Three proposed lower bounds for three attracting masses, 1, 2 and 7

In the 3D continuum (ħ = 1), three particles with masses 1, 2 and 7 have
H = p₁²/2 + p₂²/4 + p₃²/14 − 1/r₁₂ − 2/r₁₃ − 1/r₂₃.
E is the bottom of the spectrum at zero total momentum.
Test these claims.
(a) Replace each −g/r by its tangent in r², −3g/(2d) + gr²/(2d³), with g/d³ = 0.1mᵢmⱼ. All six modes then have frequency √1, so E ≥ 3√1 − 1.5·(0.2^(1/3) + 2.8^(1/3) + 1.4^(1/3)).
(b) With reduced masses 2/3, 7/8 and 14/9, no pair can lie below its own ground state, so E ≥ −1/3 − 7/4 − 7/9.
(c) The local energy of exp(−2r₁₂/3 − 7r₁₃/4 − 14r₂₃/9) is −103/36 − (7/6)·cos θ₁ − (14/27)·cos θ₂ − (7/18)·cos θ₃, with θᵢ the angle at i. A triangle's cosines sum to at most 3/2, at 60°, so E ≥ −103/36 − (7/6 + 14/27 + 7/18)/2.

Final and intermediate bounds are rounded outwards (lower ones down, upper ones up) unless marked otherwise, with their coefficients rounded in the safe direction. The gap comes from the printed bounds.

1. A trial state. Any state's mean energy bounds E from above. Put r₁₂ = x + y, r₁₃ = x + z, r₂₃ = y + z, with volume r₁₂r₁₃r₂₃ dx dy dz. For the weight exp(−αx − βy − γz), let Π = αβγ. In units of 1/Π³, the overlap (the integral of 1) is 2(α + β + γ)(αβ + αγ + βγ) − 4Π, and the integral of 1/r₁₂ is 2α²β² + (α + β + γ)Π. By parts, ψ = e^(−F) has ⟨p²⟩ = ⟨∇²F⟩/2. Take ψ = exp(−r₁₂/2 − 3r₁₃/2 − 3r₂₃/2).
ψ² has (α, β, γ) = (4, 4, 6), Π = 96 and overlap 2·14·64 − 4·96 = 1408. 1/r₁₂ gives 2·16² + 1344 = 1856, 1/r₁₃ gives 2·24² + 1344 = 2496 and 1/r₂₃ gives 2·24² + 1344 = 2496.
Then p₁² gives (1/2)·1856 + (3/2)·2496 = 4672, p₂² gives (1/2)·1856 + (3/2)·2496 = 4672 and p₃² gives (3/2)·2496 + (3/2)·2496 = 7488. The kinetic energy is (1/2)·4672 + (1/4)·4672 + (1/14)·7488 = 28272/7 and the net attraction is 1856 + 2·2496 + 2496 = 9344.
Multiplying the exponents by λ gives ⟨H⟩ ≤ 2.8686λ² − 6.6363λ. At λ ≈ 1.157, E ≤ −6.6363²/(4·2.8686) ≤ −3.838.

2. A bound that holds. Each of these momenta is conjugate to its pair's separation, and is squared using p₁ + p₂ + p₃ = 0:
k₁₂ = p₁/2 − p₂/2, k₁₂² = p₁²/2 + p₂²/2 − p₃²/4
k₁₃ = 0.8p₁ − p₃/5, k₁₃² = 0.8p₁² − 0.16p₂² + p₃²/5
k₂₃ = 0.8p₂ − p₃/5, k₂₃² = −0.16p₁² + 0.8p₂² + p₃²/5
The kinetic energy is at least 0.29k₁₂² + 0.489k₁₃² + 0.229k₂₃², term by term:
p₁²: (1/2)·0.29 + 0.8·0.489 − 0.16·0.229 ≤ 1/2
p₂²: (1/2)·0.29 − 0.16·0.489 + 0.8·0.229 ≤ 1/4
p₃²: −(1/4)·0.29 + 0.2·0.489 + 0.2·0.229 ≤ 1/14
As ak² − g/r ≥ −g²/(4a), E ≥ −(1/0.29 + 4/0.489 + 1/0.229)/4 ≥ −3.999.

3. The claims.
(a) comes to −1.670 (rounded down), and is false: the trial state lies at least 2.168 below it. −1/r is concave in r², so its tangents lie above it, and the number is an upper bound.
(b) comes to −2.862 (rounded down), and is false: the trial state lies at least 0.976 below it. At zero total momentum the pairs' kinetic energies add up to the total only with the weights (mᵢ + mⱼ)/10, which are 3/10, 4/5 and 9/10.
(c) comes to about −3.898, which the bounds here don't decide. The argument fails. With unequal weights the equilateral triangle isn't the worst: the cosine terms reach ((7/6)·(14/27)/(7/18) + (7/6)·(7/18)/(14/27) + (14/27)·(7/18)/(7/6))/2 ≈ 1.302, not 1.037.

Result: −3.999 ≤ E ≤ −3.838. The gap is 4.2% of the trial state's total binding, 3.838.